Glauber dynamics of the Ising ferromagnet in a field on the martini lattice

Every site of the martini lattice, a honeycomb with every second site replaced by a triangle (each triangle site has 2 triangle bonds and 1 linking bond; each lone site has 3 linking bonds) has a spin + or −. A configuration's weight has a factor 5/2 per bond with equal spins and 2 per +. At rate 1 each site is redrawn given the rest. Bound the generator's least nonzero decay rate Δ, for all large periodic systems whose sides are multiples of 6 cells.

All bounds and ranges are rounded outwards (lower limits down, upper ones up). The percentage width comes from the printed bounds.

Dobrushin's bound. A one-site difference between two coupled copies heals at rate 1. It spreads to a neighbour no faster than its influence, the total variation by which it changes that neighbour's law. So Δ ≥ 1 − Σ influence. Throughout, outside neighbours are treated as independent, even if shared or adjacent, which only adds cases. A site's law, as one neighbour (the partner) changes, with one row for each value of its odds:
other neighbours | odds +:− without the partner | P(+) if the partner is +, − | influence
triangle site, triangle bond:
triangle +, linking + | 25:2 | 125/129, 5/6 | 35/258
triangle +, linking − | 2:1 | 5/6, 4/9 | 7/18
triangle −, linking − | 8:25 | 4/9, 16/141 | 140/423
triangle site, linking bond:
triangle ++ | 25:2 | 125/129, 5/6 | 35/258
triangle +− | 2:1 | 5/6, 4/9 | 7/18
triangle −− | 8:25 | 4/9, 16/141 | 140/423
lone site, linking bond:
linking ++ | 25:2 | 125/129, 5/6 | 35/258
linking +− | 2:1 | 5/6, 4/9 | 7/18
linking −− | 8:25 | 4/9, 16/141 | 140/423
Here 1 − max(2·7/18 + 1·7/18, 3·7/18) is −1/6, so it fails.

Pairs. Minus the generator is a sum H of projectors hₓ = 1 − (conditional average over site x), which commute unless adjacent, so H² ≥ H + Σ{h,h′} over bonds. Also {h,h′} ≥ −c(th + h′/t) for any t > 0, with c the two sites' maximal correlation given the rest. The largest distinct values:
bond | their odds without each other | joint weights | c²
triangle | 2:1, 2:1 | [[20,4], [4,5]] | 84²/(24·9·24·9) = 49/324
linking | 2:1, 2:1 | [[20,4], [4,5]] | 84²/(24·9·24·9) = 49/324
So the largest c on each bond equals the largest influence, and this gains nothing on Dobrushin.

Clusters. A semidefinite program shares the products in H² among the bonds and the connected sets of k sites, so that each set's Σb{h,h′} + Σah is ≥ 0 for every boundary. Then Δ ≥ 1 − Σa, summed over the sets that contain a site.
k | shapes | boundary cases | Δ ≥ (each a constant) | Δ ≥ (each a depends on the neighbours) | unknowns in the latter | seconds
2 | 2 | 15 | fails (≈ −0.17) | fails (≈ −0.0042) | 18 | 0.01
3 | 3 | 49 | fails (≈ −0.10) | 0.0640 | 62 | 0.07
4 | 4 | 91 | 0.00981 | 0.141 | 106 | 0.4
5 | 5 | 195 | 0.0582 | 0.159 | 184 | 5
Without the positive products of non-neighbours, k = 5 gives 0.0615.

Upper bound. Δ ≤ ⟨H²⟩/⟨H⟩ for any test function. Take Σεₓuₓ, with u = 1, −1 on +, − and ε of one sign. With dₓ = hₓuₓ, the ratio is 1 + 2Σ_bonds Re(ε*ε′)⟨dd′⟩/Σ_sites |ε|²⟨d²⟩. Each average lies between its extremes over all boundary conditions of a surrounding patch:
patch | ⟨d²⟩ triangle | ⟨d²⟩ lone | ⟨dd′⟩ triangle | ⟨dd′⟩ linking | Δ ≤
6 sites (0.01 s) | 0.184 to 0.507 | 0.177 to 0.683 | −0.166 to −0.035 | −0.17 to −0.029 | 0.826
10 sites (0.02 s) | 0.192 to 0.429 | 0.195 to 0.447 | −0.127 to −0.038 | −0.13 to −0.032 | 0.758
14 sites (0.03 s) | 0.195 to 0.347 | 0.198 to 0.375 | −0.105 to −0.039 | −0.0896 to −0.0338 | 0.692
20 sites (0.7 s) | 0.198 to 0.285 | 0.201 to 0.307 | −0.0725 to −0.0407 | −0.0671 to −0.0347 | 0.611
Per cell, the last is 1 + (−6·0.0407 − 6·0.0347)/(3·0.285 + 0.307). So 0.159 ≤ Δ ≤ 0.611, a width of 74% of the upper bound.